Can H₅⁴⁺ as a piece of the face-centred cubic lattice hold together at any size?

Nuclei 1–5, each of charge 1, are fixed at (0,0,0), (1,1,0), (2,0,0), (3,1,0) and (3,2,1), in units of a/√2. An electron in ℝ³, at distances r₁, …, r₅ from them, has H = −½Δ − 1/r₁ − … − 1/r₅ in atomic units. Does its ground energy E(a), plus the nuclear repulsion, ever fall below hydrogen's −0.5? If the charges are multiplied by t, below which t* does some size fall under the scaled atom's −0.5t²?

Bounds are rounded outwards (lower ones down, upper ones up), with coefficients of −1/a² rounded up and sizes after "up to" rounded down. The gap comes from the printed bounds.

The point group is C₁, and no two sites are equivalent. The repulsion is u/a with u = 4/1 + 2/1.41 + 2/1.73 + 1/2.24 + 1/2.65, which with exact distances is between 7.39 and 7.40. So H₅⁴⁺ can be bound only where B = a(−0.5 − E) exceeds u.

Large a. For any vector field F, ‖∇ψ + Fψ‖² ≥ 0 shows that E is above the least value of W = potential + ½div F − ½F². Take F radial, of size Z(1 − r²/(0.5a)²), within 0.5a of each nucleus Z, and zero elsewhere. There the other charges Z′, at distances xa, attract by at most Φ/a + Gr/a², with Φ = Σ Z′/x and G = Σ Z′/(x(x − 0.5)). So W ≥ −Z²/2 − Φ/a − Gr/a² + (Z²r²/2 − 2Zr)/(0.5a)². Minimizing over r leaves −Z²/2 − Φ/a − (2 + 0.25G/Z)²/(0.5a²). Outside, W is harmonic, and it jumps up on leaving a sphere, so it is no lower. With exact distances and Φ and G rounded up, E is above the least of these:
site 1: Φ = 1/1 + 1/1.41 + 1/2.24 + 1/2.65 ≈ 2.54 and G = 1/(1×0.5) + 1/(1.41×0.914) + 1/(2.24×1.74) + 1/(2.65×2.15) ≈ 3.21, giving −0.5 − 2.54/a − 15.8/a²;
site 2: Φ = 2/1 + 1/1.41 + 1/1.73 ≈ 3.29 and G = 2/(1×0.5) + 1/(1.41×0.914) + 1/(1.73×1.23) ≈ 5.25, giving −0.5 − 3.29/a − 22/a²;
site 3: Φ = 2/1 + 1/1.41 + 1/1.73 ≈ 3.29 and G = 2/(1×0.5) + 1/(1.41×0.914) + 1/(1.73×1.23) ≈ 5.25, giving −0.5 − 3.29/a − 22/a²;
site 4: Φ = 2/1 + 1/1.41 + 1/2.24 ≈ 3.16 and G = 2/(1×0.5) + 1/(1.41×0.914) + 1/(2.24×1.74) ≈ 5.04, giving −0.5 − 3.16/a − 21.3/a²;
site 5: Φ = 1/1 + 2/1.73 + 1/2.65 ≈ 2.54 and G = 1/(1×0.5) + 2/(1.73×1.23) + 1/(2.65×2.15) ≈ 3.12, giving −0.5 − 2.54/a − 15.5/a².

Small a. E rises with a (Lieb–Simon) from the united atom's −12.5, so B ≤ u up to a = 7.39/12 ≥ 0.61. Birman–Schwinger floors carry that on. They keep 4 shells of Sturmians a site, and overstate the attraction by giving all later shells the next one's strength, 1/5:
E(0.61) ≥ −5.26 covers a ≤ 7.39/4.76, so up to 1.5.
E(1.5) ≥ −2.92 covers a ≤ 7.39/2.42, so up to 3.
E(3) ≥ −1.87 covers a ≤ 7.39/1.37, so up to 5.3.
E(5.3) ≥ −1.63 covers a ≤ 7.39/1.13, so up to 6.5.
From 6.5 on, the large-a formula gives B ≤ 6.7 ≤ 7.39. So no size of this H₅⁴⁺ is bound. With 1, 2 and 3 shells the steps only get to 1.7, 3.2 and 4.8. It takes 4 steps with 4 shells (0.2 s) and 3 steps with 6 shells (0.6 s).

Charges times t, at size a/t, have t² times the energy and t³ times the repulsion, so t* = sup B/u. (Below it the cluster beats one atom and bare nuclei, though it may still break up in other ways.) The floors below use 8 shells, or where starred Neumann bracketing with a sphere around each nucleus. Between rows E rises, and a²E lies above its chord, being a minimum of functions linear in a. That gives a ceiling on B throughout the stretch from the row before. The last column, from Gaussians, is uncertified.
a | E ≥ | B ≤ | B ≤, throughout | B ≈
0.5 | −5.875 | 2.69 | 2.94 | 2.69
1 | −3.828 | 3.33 | 3.33 | 3.32
1.5 | −2.885 | 3.58 | 3.58 | 3.57
2 | −2.339 | 3.68 | 3.68 | 3.66
2.5 | −1.984 | 3.71 | 3.72 | 3.68
3 | −1.735 | 3.71 | 3.72 | 3.67
4 | −1.420 | 3.68 | 3.73 | 3.57
5 | −1.244 | 3.72 | 3.74 | 3.47
6 | −1.147 | 3.89 | 3.89 | 3.39
8 | −1.071 | 4.57 | 4.57 | 3.32
10 | −1.038* | 5.38 | 5.38 | 3.29
12 | −0.9167* | 5.01 | 5.38 | 3.29
Beyond 12, the large-a formula gives B ≤ 5.13. At a = 2.5 a Sturmian trial function has E ≤ −1.958, so B reaches 3.64. The ceiling 5.38 comes from 10 ≤ a ≤ 12, where B is really about 3.29, so most of the slack there is in the floors. So 3.64/7.4 ≤ t* ≤ 5.38/7.39, or t* is in [0.491, 0.729], a gap of 48% of the lower end.